Size consistency of a 2-RDM bound: one N–O σ bond and one lone pair of methoxyamine with its C–O–N–H7 dihedral at 90°, far from a copy

A. Methoxyamine (CH₅NO, SMILES CON), turned about its O–N bond so that the dihedral C–O–N–H7 is 90° (from 123°). Bond lengths in Å: O–N 1.43. We keep 4 electrons in 3 atom-centred combinations of RHF/cc-pVDZ orbitals, and freeze the other 22. They are 1 = sp(O→N), 2 = sp(N→O), 3 = p(O).

B is a copy of A, with orbitals 4, 5 and 6.

H = Σ h_pq E_pq + ½ Σ (pq|rs)(E_pq E_rs − δ_qr E_ps), where E_pq = a_p†a_q + b_p†b_q, and a and b annihilate up and down electrons. Our bounds are for this finite model, defined by these rounded integrals, with h_pq = h_qp, (pq|rs) = (qp|rs) = (rs|pq) and all others zero. All energies are in millihartree.
h11 = −2743, h22 = −1859, h33 = −2443, h44 = −2743, h55 = −1859, h66 = −2443, h12 = −413, h13 = −3, h23 = −1, h45 = −413, h46 = −3, h56 = −1
(11|11) = 982, (11|22) = 510, (11|33) = 759, (22|22) = 861, (22|33) = 400, (33|33) = 773, (44|44) = 982, (44|55) = 510, (44|66) = 759, (55|55) = 861, (55|66) = 400, (66|66) = 773
(12|12) = 15, (13|13) = 60, (23|23) = 4, (45|45) = 15, (46|46) = 60, (56|56) = 4
(11|12) = 6, (11|13) = 1, (22|12) = 14, (33|12) = −7, (33|13) = 2, (44|45) = 6, (44|46) = 1, (55|45) = 14, (66|45) = −7, (66|46) = 2
(13|23) = 2, (46|56) = 2

A and B are so far apart that they don't interact, but we treat them as one system, with one electron removed, so N = 7. Does the error of a lower bound add over the two, and how cheaply can we bound the energy E of the lowest doublet to within 1, using no density matrix that covers a whole molecule? The variational 2-RDM (two-electron reduced density matrix) lower bound, or bootstrap, is a semidefinite program. Its unknowns are the one- and two-body moments (expectation values), and it minimizes ⟨H⟩ under conditions that the true state meets. The moments that it finds, the minimizer, need not be those of any state. They can be taken real, and averaged over spin rotations, the changes of orbitals' signs that leave H unchanged and a common phase of A's orbitals. For an open shell, averaging over rotations makes the program smaller but the bound weaker. We start with the sum rules ⟨N⟩ = 7, ⟨E_pq N⟩ = 7⟨E_pq⟩ and ⟨S²⟩ = ¾, and with ⟨O†O⟩ ≥ 0 for every O that removes two electrons (the P condition), adds two (Q) or moves one (G). At each step we try further conditions, going on to larger ones, up to a limit, if none gains much. We shortlist them by their results, and from that list keep the cheapest that meets the target, or else the cheapest that gains at least half as much as the best.

For orbital 1, say, α1 = a1†a1, β1 = b1†b1, α1′ = 1 − α1, n1 = E11, m1 = 2 − n1, q1 = n1 − 1, S1 is its spin, and s1 projects on single occupation. A configuration lists the number of electrons in each orbital. The upper bound comes from a trial state, here an equal mixture of the two degenerate lowest doublet eigenvectors, at −12732.99. Its main configurations, with their weights rounded down, are 112111 15.5%, 111112 15.5%, 112201 12.8%, 201112 12.8%, 202111 6.6%, 111202 6.6%. Numbers are computed in floating point unless they are called proved. Proved bounds are rounded outwards. Unproved energies and gains can be off by 1 in their last digit, as we round them so that they add up. Working uses the printed numbers, an expectation value given without working uses the unrounded moments, and a 0 may be a small number rounded.

The best way to share the electrons is A with 3 electrons and spin ½, at −6128.68, and B with 4 electrons and spin 0, at −6604.31, or the reverse. On each alone, P, Q and G leave gaps of 0.52 and 0.00, which add up to 0.52. H has no terms that link A and B, so equally good minimizers can differ in the moments that do, and a difference or violation there may cost no energy.

Step 1. P, Q and G give −12782.72, which leaves a gap of 49.73. We show a few of the moments, rounded, in units of 10⁻³. We mostly pick ones that differ a lot from the trial state's, or that a test below depends on.
moment | meaning | trial state | minimizer
s6 | p(O) of B singly occupied | 500 | 534
q1q3 | excess electrons in sp(O→N) of A times excess electrons in p(O) of A | 62 | 36
q2q3 | excess electrons in sp(N→O) of A times excess electrons in p(O) of A | −62 | −130
q2q6 | excess electrons in sp(N→O) of A times excess electrons in p(O) of B | −181 | −90
q5q6 | excess electrons in sp(N→O) of B times excess electrons in p(O) of B | −62 | −130
S3·S6 | spin correlation of p(O) of A and p(O) of B | 0 | −27
E31² | a pair from sp(O→N) of A to p(O) of A | −6 | −20
Against the trial state, the minimizer changes the terms of H that move no electrons by −88.9. Among the others, it saves most on moving a pair from sp(O→N) of A to p(O) of A (−0.8), then a pair from sp(O→N) of B to p(O) of B (−0.8), then a pair from sp(O→N) of A to sp(N→O) of A (−0.3).

From the trial state to the minimizer, A's mean number of electrons goes 3.5000 → 3.5000, its variance 0.2500 → 0.0820 and its squared spin 0.3750 → 0.4164. A's energy changes by −24.866, and B's by −24.866.

At each step we separately build a bound on each molecule's own energy, and may reserve a numbered test for one of them, even if other kinds of test promise more. To find the other numbered tests, we scan thousands of simple inequalities at the minimizer, and pick a few that it breaks, favouring short ones with a large estimated gain. For contrast, we sometimes add one that it meets.

(1) An odd number of electrons in sp(O→N) of B and sp(N→O) of B leaves a net spin. With Y = q4 + q5 + 2 q6 − 1 and T = S4 + S5, Y + 2Tz is odd, so its square is at least 1, and averaging over rotations gives 3Y² + 4T² ≥ 3.
⟨Y²⟩ = ⟨7 − 2 q4 − 2 q5 − 4 q6 − s4 − s5 − 4 s6 + 2 q4q5 + 4 q4q6 + 4 q5q6⟩ = 7000 − 2(251) − 2(−215) − 4(464) − 568 − 600 − 4(534) + 2(−389) + 4(36) + 4(−130) = 614
⟨T²⟩ = ⟨¾ s4 + ¾ s5 + 2 S4·S5⟩ = ¾(568) + ¾(600) + 2(−430) = 16
⟨3Y² + 4T² − 3⟩ = 3(614) + 4(16) − 3000 = −1094, which is impossible. The trial state gives 7.7.

(2) X = q1 + q2 + q3, the electrons in molecule A less 3, takes integer values, so X² ≥ X.
⟨X⟩ = ⟨q1 + q2 + q3⟩ = 251 + (−215) + 464 = 500
⟨X²⟩ = ⟨3 − s1 − s2 − s3 + 2 q1q2 + 2 q1q3 + 2 q2q3⟩ = 3000 − 568 − 600 − 534 + 2(−389) + 2(36) + 2(−130) = 332
⟨½X(X − 1)⟩ = ½(332) − ½(500) = −84, which is impossible. The trial state gives 0.

(3) Let F be the part of H on molecule B.
Diagonalizing it for each number of electrons and spin that can occur there, and rounding down to eighths, shows that F is at least: (0, 0) 0, (1, ½) −2906, (2, 0) −4957.25, (2, 1) −4708.875, (3, ½) −6128.75, (3, 3/2) −5455, (4, 0) −6604.375, (4, 1) −6193.125, (5, ½) −6120.625, (6, 0) −4956.
With X = n4 + n5 + n6 − 3, it follows that F ≥ L = −6128.75 − 476 X. This is a subsystem constraint.
As plain numbers, the minimizer has ⟨F⟩ = −6391.36 and ⟨X⟩ = 0.5, so ⟨F − L⟩ = −6391.36 + 6128.75 + 476(0.5) = −24.61, which is impossible. The trial state gives 0.26.

Erdahl's T1 condition is ⟨O†O + OO†⟩ ≥ 0 for any sum O of products of three annihilators. The three-body terms cancel. T2 is like T1, but for products of a creator followed by two annihilators. T2′ extends T2 by letting each of its two squares add its own single annihilators, on any of the same orbitals, to O. Braces limit O to some orbitals. Three sets in braces give the orbitals for each of O's three factors. Doublet or quartet limits O to that spin. We can ask that a few orbitals have a positive reduced density matrix, with only the electron numbers and spins that the other orbitals can complete. Its higher moments are new unknowns, shared with any other condition on those orbitals. The Brillouin conditions are ⟨[H, E_pq]⟩ = 0, which holds in any eigenstate.
A condition's cost is its number of Lagrange multipliers: one for an equation or inequality, and r(r + 1)/2 for each spin block with r rows, which makes 2034 for P, Q and G. Its least eigenvalue is that of its matrix at the current minimizer, in the moments' units, with a row for each distinct product of operators. Its gain is the rise in the bound when we add it and solve again. A density matrix has a row for each allowed state. Higher moments are chosen to make the least eigenvalue as large as possible, even where kept conditions share them.
We usually include T1 or T2 on one whole molecule, drawn at random. To search for good orbitals for another condition, we estimate the gains of many choices, solve with up to three of the most promising, and list the best. Other candidates may just take the orbitals of a numbered test. In all we solve with 19 conditions, and list 11.
condition | cost | least eigenvalue | gain
(1) alone | 1 | – | 30.65
(3) alone | 1 | – | 21.94
Brillouin conditions | 15 | – | 0.00
(2) for every choice of orbitals | 20 | – | 45.08
T1 on {1,2,3} | 37 | −29 | 24.83
quartet T2 on {1,2,6} | 45 | −19 | 4.95
(1) for every choice of orbitals | 60 | – | 41.59
quartet T2 on {3,6}†{1,4,5}{2,4,5} | 78 | −19 | 5.80
T2′ on {1,2} | 81 | −3.3 | 0.47
density matrix of {1,2,6} | 104 | −1.7 | 9.48
T1 on {1,4,5,6} | 220 | −29 | 24.83
Nothing comes from the Brillouin conditions, since P, Q and G are the same in any orbitals, so that no rotation of the minimizer can lower its energy. We keep (1) alone, and the gap falls to 19.08.

Step 2.
moment | meaning | trial state | minimizer
q6 | excess electrons in p(O) of B | 500 | 426
q3q4 | excess electrons in p(O) of A times excess electrons in sp(O→N) of B | 181 | 237
q3q5 | excess electrons in p(O) of A times excess electrons in sp(N→O) of B | −181 | −146
S5·S6 | spin correlation of sp(N→O) of B and p(O) of B | −14 | −42
E64² | a pair from sp(O→N) of B to p(O) of B | −6 | −50

A's mean number of electrons goes 3.5000 → 3.5385, its variance 0.2500 → 0.1649 and its squared spin 0.3750 → 0.3472. A's energy changes by −35.106, and B's by +16.022.

(4) X = q3 − q4 − q5 takes integer values, so X² ≥ X.
⟨X⟩ = ⟨q3 − q4 − q5⟩ = 525 − 260 − (−225) = 490
⟨X²⟩ = ⟨3 − s3 − s4 − s5 − 2 q3q4 − 2 q3q5 + 2 q4q5⟩ = 3000 − 472 − 548 − 595 − 2(237) − 2(−146) + 2(−412) = 379
⟨½X(X − 1)⟩ = ½(379) − ½(490) = −55.5, which is impossible. The trial state gives 0.6.

(5) This tests the spins and occupations of p(O) of A, sp(O→N) of B and sp(N→O) of B with the T2 operators u = b3†a4b5 and v = b3†b4a5, writing (u,v) for ⟨u†v + vu†⟩.
(u,u) = ⟨β3′α4β5 + β3α4′β5′⟩ = ⟨¼ − ¼ q3q4 − ¼ q3q5 + ¼ q4q5 + ⅓ S3·S4 − ⅓ S3·S5 − ⅓ S4·S5⟩ = 250 − ¼(237) − ¼(−146) + ¼(−412) + ⅓(1) − ⅓(1) − ⅓(−414) ≈ 262
(v,v) = ⟨β3′β4α5 + β3β4′α5′⟩ = ⟨¼ − ¼ q3q4 − ¼ q3q5 + ¼ q4q5 − ⅓ S3·S4 + ⅓ S3·S5 − ⅓ S4·S5⟩ = 250 − ¼(237) − ¼(−146) + ¼(−412) − ⅓(1) + ⅓(1) − ⅓(−414) ≈ 262
(u,v) = ⟨−a4†b5†b4a5⟩ = ⟨⅔ S4·S5⟩ = ⅔(−414) = −276
For O = u + v, (O,O) = 262 + 262 + 2(−276) = −28, which is impossible. The trial state gives 0.8.

A triangle inequality says that the probabilities of an occupation pattern on three spin orbitals and of its opposite have a nonnegative sum.
We solve with 16 conditions, and list 8.
condition | cost | least eigenvalue | gain
T2 on {3}†{4}{5} | 4 | −15 | 5.34
(2) for every choice of orbitals | 20 | – | 14.43
T1 on {4,5,6} | 37 | −15 | 13.00
quartet T2 on {3,4,5} | 45 | −13 | 2.97
quartet T2 on {3,6}†{1,4,5}{2,4,5} | 78 | −13 | 3.37
T2′ on {1,2} | 81 | −2.0 | 0.36
density matrix of {3,4,5} | 104 | −1.3 | 9.96
all triangle inequalities | 440 | −15 | 13.40
We keep (2) for every choice of orbitals, and the gap falls to 4.65.

Step 3. The unit is now 10⁻⁴.
moment | meaning | trial state | minimizer
S1·S2 | spin correlation of sp(O→N) of A and sp(N→O) of A | −4192 | −4239
S2·S3 | spin correlation of sp(N→O) of A and p(O) of A | −141 | −309
S5·S6 | spin correlation of sp(N→O) of B and p(O) of B | −141 | −309
E31² | a pair from sp(O→N) of A to p(O) of A | −64 | −208
E64² | a pair from sp(O→N) of B to p(O) of B | −64 | −208

A's mean number of electrons goes 3.5000 → 3.5000, its variance 0.2500 → 0.2500 and its squared spin 0.3750 → 0.3655. A's energy changes by −2.324, and B's by −2.324.

(6) An odd number of electrons in molecule A leaves a net spin. With Y = q1 + q2 + q3 and T = S1 + S2 + S3, Y + 2Tz is odd, so 3Y² + 4T² ≥ 3.
⟨Y²⟩ = ⟨3 − s1 − s2 − s3 + 2 q1q2 + 2 q1q3 + 2 q2q3⟩ = 30000 − 5652 − 5655 − 4983 + 2(−4342) + 2(570) + 2(−583) = 5000
⟨T²⟩ = ⟨¾ s1 + ¾ s2 + ¾ s3 + 2 S1·S2 + 2 S1·S3 + 2 S2·S3⟩ = ¾(5652) + ¾(5655) + ¾(4983) + 2(−4239) + 2(267) + 2(−309) = 3655.5
⟨3Y² + 4T² − 3⟩ = 3(5000) + 4(3655.5) − 30000 = −378, which is impossible. The trial state gives 0.

We solve with 18 conditions, and list 8.
condition | cost | least eigenvalue | gain
(6) alone | 1 | – | 0.28
density matrix of {1,2} | 15 | −0.94 | 0.08
T1 on {4,5,6} | 37 | −18 | 0.90
T2′ on {1,2} | 81 | −3.8 | 0.08
quartet T2 on {2,4,6}†{1,5,6}{4,5,6} | 171 | −23 | 0.70
quartet T2 on {1,2,3,6} | 300 | −30 | 0.77
T2 on {1,2,3} | 423 | −33 | 1.03
all triangle inequalities | 440 | −16 | 0.62
The last addition has cut the gain of all triangle inequalities from 13.40 to 0.62. We keep T1 on {4,5,6}, and the gap falls to 3.75.

Step 4.
moment | meaning | trial state | minimizer
q3 | excess electrons in p(O) of A | 4997 | 3456
s2 | sp(N→O) of A singly occupied | 5602 | 5528
s6 | p(O) of B singly occupied | 5000 | 3465
S2·S3 | spin correlation of sp(N→O) of A and p(O) of A | −141 | −400
E54 | an electron from sp(O→N) of B to sp(N→O) of B | 9374 | 9441
Against the trial state, the minimizer changes the terms of H that move no electrons by −6.5. Among the others, it saves most on moving an electron from sp(O→N) of B to sp(N→O) of B (−7.6).

A's mean number of electrons goes 3.5000 → 3.3458, its variance 0.2500 → 0.2262 and its squared spin 0.3750 → 0.4780. A's energy changes by +70.44, and B's by −74.19.

(7) An orbital that is empty or doubly occupied acts as a spin ½ (Anderson's pseudospin), which adding a pair flips. W = ¼[(n2 − 1)(n3 − 1) − (E23² + E32²)] is a product of the pseudospins of sp(N→O) of A and p(O) of A. It is ¼ or −¾ if neither is singly occupied, and otherwise 0. So W ≤ ¼(1 − s3).
⟨¼(1 − s3) − W⟩ = ⟨¼ − ¼ s3 − ¼ q2q3 + ½ E32²⟩ = 2500 − ¼(6520) − ¼(−382) + ½(−335) = 798, so it holds. The trial state gives 1362.

(8) This tests the spins and occupations of molecule A with the T2 operators u = b2†a1a2 and v = b3†a1a3.
(u,u) = ⟨α1α2β2′ + α1′α2′β2⟩ = ⟨½ s2 + ⅔ S1·S2⟩ = ½(5528) + ⅔(−4145) ≈ 0.7
(v,v) = ⟨α1α3β3′ + α1′α3′β3⟩ = ⟨½ s3 + ⅔ S1·S3⟩ = ½(6520) + ⅔(344) ≈ 3489
(u,v) = ⟨−a2†b3†b2a3⟩ = ⟨⅔ S2·S3⟩ = ⅔(−400) ≈ −267
For O = 19u + v, (O,O) = 361(0.7) + 3489 + 38(−267) ≈ −6404, which is impossible. The trial state gives 1338. Mixing in 6404/7742 ≈ 83% of the trial state would repair it, so alone it can close at most that much of the gap.

We solve with 17 conditions, and list 9.
condition | cost | least eigenvalue | gain
(8) alone | 1 | – | 0.74
(8) with any coefficients | 3 | −20 | 0.75
Brillouin conditions | 15 | – | 0.00
T1 on {1,2,3} | 37 | −22 | 1.47
quartet T2 on {1,2,3} | 45 | −37 | 1.18
quartet T2 on {1,3}†{1,3,5}{2,3,5} | 78 | −28 | 0.94
T2′ on {1,2} | 81 | −5.8 | 0.16
density matrix of {1,2,6} | 104 | −2.7 | 1.27
T1 on {1,2,3,4} | 220 | −22 | 1.47
The last addition has raised the gain of T2′ on {1,2} from 0.08 to 0.16. We keep (8) alone, and the gap falls to 3.01.

Step 5.
moment | meaning | trial state | minimizer
s1 | sp(O→N) of A singly occupied | 5602 | 5633
s2 | sp(N→O) of A singly occupied | 5602 | 5642
S1·S3 | spin correlation of sp(O→N) of A and p(O) of A | 131 | 218
S2·S3 | spin correlation of sp(N→O) of A and p(O) of A | −141 | −248
E31² | a pair from sp(O→N) of A to p(O) of A | −64 | −190

A's mean number of electrons goes 3.5000 → 3.4905, its variance 0.2500 → 0.2499 and its squared spin 0.3750 → 0.3769. A's energy changes by +2.64, and B's by −5.65.

(9) X = q1 + q2, the electrons in sp(O→N) of A and sp(N→O) of A less 2, takes integer values, so X² ≥ X.
⟨X⟩ = ⟨q1 + q2⟩ = 2455 + (−2439) = 16
⟨X²⟩ = ⟨2 − s1 − s2 + 2 q1q2⟩ = 20000 − 5633 − 5642 + 2(−4362) = 1
⟨½X(X − 1)⟩ = ½(1) − ½(16) = −7.5, which is impossible. The trial state gives 1.5. So alone it can close at most 7.5/9 ≈ 83% of the gap.

We solve with 28 conditions, and list 12. From a long list like this one we also drop some at random, but never the best of all.
condition | cost | least eigenvalue | gain
(9) alone | 1 | – | 0.08
Brillouin conditions | 15 | – | 0.00
density matrix of {1,2} | 15 | −0.90 | 0.19
T2′ on {1,2} | 81 | −0.23 | 0.02
density matrix of {1,2,6} | 104 | −2.9 | 0.71
T1 on {1,2,3,5} | 220 | −13 | 0.73
quartet T2 on {1,2,3,4} | 300 | −20 | 0.44
T2 on {1,2,3}†{1,3}{1,2,3} | 345 | −20 | 0.85
T2 on {1,2,3} | 423 | −20 | 0.87
all triangle inequalities | 440 | −8.8 | 0.12
T2′ on {1,2,3} | 606 | −28 | 1.17
T1 on {1,2,3,4,6} | 875 | −13 | 0.73
We keep the density matrix of {1,2,6}, and the gap falls to 2.30.

Step 6. The unit is now 10⁻⁵.
moment | meaning | trial state | minimizer
q6 | excess electrons in p(O) of B | 49970 | 34312
s6 | p(O) of B singly occupied | 50000 | 65644
S1·S2 | spin correlation of sp(O→N) of A and sp(N→O) of A | −41915 | −43118
E21 | an electron from sp(O→N) of A to sp(N→O) of A | 93736 | 94465
E21m1 | an electron from sp(O→N) of A to sp(N→O) of A, times holes in sp(O→N) of A | 32743 | 35011

A's mean number of electrons goes 3.5000 → 3.6548, its variance 0.2500 → 0.2260 and its squared spin 0.3750 → 0.2582. A's energy changes by −74.59, and B's by +72.29.

(10) The spin of sp(N→O) of A can couple to sp(O→N) of A only while that holds one electron, and S1·S2 is −¾ in a singlet and ¼ in a triplet. So S1·S2 ≥ −¾ s1.
⟨¾ s1 + S1·S2⟩ = ¾(57534) + (−43118) = 32.5, so it holds. The trial state gives 96.

(11) This tests the amplitude for moving an electron from sp(O→N) of A to sp(N→O) of A with the T2 operators u = b1†a1a2, v = b2†a1a2 and w = b3†a2a3.
(u,u) = ⟨α1β1′α2 + α1′β1α2′⟩ = ⟨½ s1 + ⅔ S1·S2⟩ = 21
(v,v) = ⟨α1α2β2′ + α1′α2′β2⟩ = ⟨½ s2 + ⅔ S1·S2⟩ = 45
(w,w) = ⟨α2α3β3′ + α2′α3′β3⟩ = ⟨½ s3 + ⅔ S2·S3⟩ = 16324
(u,v) = ⟨b2†b1 − b2†b1α1 − b2†b1α2⟩ = ⟨−½ E21n2 + ½ E21m1⟩ = 9
(u,w) = ⟨a1†b3†b1a3⟩ = ⟨−⅔ S1·S3⟩ = −863
(v,w) = ⟨a3†b2†b3a1⟩ = ⟨⅙ E21 + ⅙ E21q3 + ⅓ E31E23⟩ = 344
For O = 18u − 7v + w, (O,O) = 324(21) + 49(45) + 16324 − 252(9) + 36(−863) − 14(344) = −12819, which is impossible. The trial state gives 11458.

We solve with 21 conditions, and list 12.
condition | cost | least eigenvalue | gain
(11) with any coefficients | 6 | −35 | 0.15
(10) for every choice of orbitals | 30 | – | 0.00
T2 on {4,5}†{6}{4,5} | 46 | −41 | 0.13
density matrix of {3,4,5} | 104 | −22 | 0.56
T2 on {4,5,6} | 423 | −56 | 0.19
all triangle inequalities | 440 | −11 | 0.00
T2′ on {4,5,6} | 606 | −145 | 0.61
density matrix of {1,3,4,5} | 846 | −7.3 | 0.73
T1 on {1,2,3,4,5} | 875 | −84 | 0.39
quartet T2 on {1,3,4,5,6}†{1,3,4,5,6}{2,3,4,5,6} | 2850 | −47 | 0.31
T2′ on {1,3,4,5,6}†{2,3,6}{1,2,3,4,5,6} | 12708 | −461 | 0.57
all of T2′ | 30201 | −786 | 1.71
We keep all of T2′, and the gap falls to 0.59.

In place of our additions, the density matrices of {1,2,3} and {4,5,6} would treat each molecule exactly, cost 208 and leave 0.00. Since H conserves A's number of electrons, we could also fix it with further sum rules, and take the least of the bounds for all possible numbers. For those nearest the trial state's, P, Q and G alone then give −11077.83 for 2, −12733.65 for 3, −12733.65 for 4 and −11077.83 for 5.

Our six additions cost 30364, and meet the target. Leaving out each addition in turn would lose 0.00, 2.45, 0.00, 0.00, 0.29 and 1.71. So the density matrix of {1,2,6}, the costliest that the target can spare, could now be dropped, which would save 104 and leave a gap of 0.88. For comparison, P, Q and G would leave 6.94 with all of T1 at a cost of 2695, or 40.01 with all of T2′ at a cost of 30201.

For the member of the multiplet with Sz = S, which S₊ annihilates, instead of the average over rotations, P, Q and G alone would cost 5772 and leave an energy gap of 34.17.

For the conditions that we kept, the Lagrange multipliers write H as a constant plus terms with nonnegative expectation values (a sum-of-squares certificate, too long to print). Rounding them and the trial state, checking in exact arithmetic and rounding the result outwards proves −12733.58 ≤ E ≤ −12732.98.
Evaluating the certificate in the trial state shows where the remaining gap is, rounded so as to add up: 0.16 in Q, 0.18 in G, 0.05 in the density matrix of {1,2,6} and 0.20 in all of T2′. The other conditions have under 0.01 each.